Where are the electrons of Cf⁴²⁺?

The californium ion Cf⁴²⁺ has 56 electrons and a fixed nucleus, with H = Σᵢ(−½∇ᵢ² − 98/rᵢ) + W (continuum, nonrelativistic, atomic units), where W sums 1/rᵢⱼ over 1540 pairs. Let n count the electrons within R of the nucleus. Bound ⟨n⟩ in an exact ground state, of energy E, for R = 0.02, 0.069, 0.18, 0.34 and 0.52 bohr.

Bounds are rounded outwards (lower ones down, upper ones up). The gap and percentages come from the printed numbers.

The Hartree–Fock determinant [Kr] 4d¹⁰ 4f¹⁰ ⁵I gives E ≤ −28831. So for any number t, a lower bound L on H + tn gives, in the ground state, t⟨n⟩ ≥ L − E ≥ L + 28831. Smearing the 56 electrons to Gaussians of width s lowers their repulsion, and their difference from a screening charge (charges q shaped like exp(−r²/a²)) has a positive Coulomb energy. Dropping that square gives Onsager's inequality W ≥ Σᵢu(rᵢ) − D, with u(r) = maxₛ[Σq erf(r/√(a² + s²))/r − 1/(√(2π)s)] and D = ΣΣqq′/√(π(a² + a′²)). That leaves independent electrons, whose lowest levels we add up. At t = 0, (q, a) = (1.7, 0.015), (5.3, 0.041), (15.4, 0.1), (33.5, 0.26) gives D ≤ 7493.07 (the unrounded sum of self-energies near 76.9, 273, 946, 1722 and cross terms near 233, 292, 247, 852, 761, 2090). At a few radii, with one term for each Gaussian and the smeared electron's self-energy last, adding the terms as rounded:

r | best s | u(r) | screened charge 98 − ru
0.01 | 0.011 | 94 + 138 + 172 + 145 − 36 = 513 | 92.9
0.02 | 0.013 | 72 + 130 + 170 + 145 − 31 = 486 | 88.3
0.05 | 0.022 | 33.7 + 92.4 + 157.1 + 143.1 − 18.1 = 408.2 | 77.6
0.1 | 0.035 | 17.0 + 52.5 + 126.0 + 137.4 − 11.4 = 321.5 | 65.9
0.2 | 0.061 | 8.5 + 26.5 + 75.8 + 119.0 − 6.5 = 223.3 | 53.3
0.5 | 0.16 | 3.40 + 10.60 + 30.79 + 65.62 − 2.49 = 107.92 | 44.0

Lower bounds on the filled levels of −½∇² − 98/r + u are 1s² −4304.07, 2s² −812.34, 2p⁶ −791.72, 3s² −254.89, 3p⁶ −244.33, 3d¹⁰ −224.14, 4s² −106.72, 4p⁶ −101.63, 4d¹⁰ −92.05, 4f¹⁰ −79.00, so E ≥ −21734.02 − 7493.07 ≥ −29228. That gap, 397 or 1.4% of the upper bound's size, gets divided by t, so t can't be small, while a large t distorts the atom.

The term tn is a barrier of radius R for t > 0, which bounds the count from below, and a well for t < 0, which bounds it from above. The screening is refitted each time. The table has the best t tried from a round series, and, if that gives information, a smaller and a larger one.

R | t | L | count
0.02 | 1000 | −27363 | ≥ 1.4
0.02 | 2000 | −25692 | ≥ 1.5
0.02 | 5000 | −22148 | ≥ 1.3
0.02 | −1000 | −31297 | ≤ 2.5
0.02 | −2000 | −33605 | ≤ 2.4
0.02 | −5000 | −42733 | ≤ 2.8
0.069 | 200 | −27315 | ≥ 7.5
0.069 | 500 | −24817 | ≥ 8.0
0.069 | 1000 | −21957 | ≥ 6.8
0.069 | −150 | −30797 | ≤ 13.2
0.069 | −300 | −32498 | ≤ 12.3
0.069 | −700 | −37801 | ≤ 12.9
0.18 | 70 | −27355 | ≥ 21.0
0.18 | 150 | −25427 | ≥ 22.6
0.18 | 300 | −22798 | ≥ 20.1
0.18 | −50 | −30671 | ≤ 36.8
0.18 | −100 | −32220 | ≤ 33.9
0.18 | −200 | −35783 | ≤ 34.8
0.34 | 30 | −27911 | ≥ 30.6
0.34 | 70 | −26410 | ≥ 34.5
0.34 | 150 | −23914 | ≥ 32.7
0.34 | −70 | −32718 | ≤ 55.6
0.34 | −150 | −36983 | ≤ 54.4
0.34 | −300 | −45193 | ≤ 54.6
0.52 | 20 | −28133 | ≥ 34.9
0.52 | 50 | −26599 | ≥ 44.6
0.52 | 100 | −24641 | ≥ 41.9
0.52 | −1000 | −85147 | ≤ 56.4 (no information)

For the barrier of height 150 and radius 0.18, (q, a) = (1.8, 0.015), (6.5, 0.046), (9.9, 0.11), (37.6, 0.29) gives D ≤ 6372.31 and, per electron, the lower bounds 1s² −4203.94, 2s² −703.71, 2p⁶ −685.15, 3s² −194.84, 3p⁶ −178.15, 3d¹⁰ −143.53, 4s² −92.85, 4p⁶ −87.31, 4d¹⁰ −77.61, 4f¹⁰ −74.85, so H + tn ≥ −19054.24 − 6372.31 ≥ −25427. Hence ⟨n⟩ ≥ (−25427 + 28831)/150 ≥ 22.6. Keeping the screening of t = 0 would give only 21.8.

For the well of depth 100 and radius 0.18, (q, a) = (1.5, 0.014), (5.3, 0.039), (22, 0.11), (27, 0.24) gives D ≤ 8391.17 and, per electron, the lower bounds 1s² −4372.74, 2s² −884.14, 2p⁶ −862.78, 3s² −310.15, 3p⁶ −303.60, 3d¹⁰ −290.72, 4s² −111.19, 4p⁶ −105.74, 4f¹⁴ −96.65, 4d⁶ −96.46, so H + tn ≥ −23828.22 − 8391.17 ≥ −32220. Hence ⟨n⟩ ≤ (−32220 + 28831)/(−100) ≤ 33.9. Keeping the screening of t = 0 would give only 34.7.

Taking the best rows, and that the count lies between 0 and 56:

R | subshells with ⟨r⟩ < R | determinant's count | certified count | enclosed charge 98 − ⟨n⟩
0.02 | 1s | 2.0 | 1.5 to 2.4 | 95.6 to 96.5
0.069 | 1s 2s 2p | 10.0 | 8.0 to 12.3 | 85.7 to 90.0
0.18 | 1s 2s 2p 3s 3p 3d | 27.6 | 22.6 to 33.9 | 64.1 to 75.4
0.34 | 1s 2s 2p 3s 3p 3d 4s 4p 4d 4f | 45.7 | 34.5 to 54.4 | 43.6 to 63.5
0.52 | 1s 2s 2p 3s 3p 3d 4s 4p 4d 4f | 55.0 | 44.6 to 56.0 | 42.0 to 53.4

The intervals span 45%, 43%, 41%, 44% and 21% of the determinant's counts. On average at most 11.4 electrons lie beyond 0.52 bohr.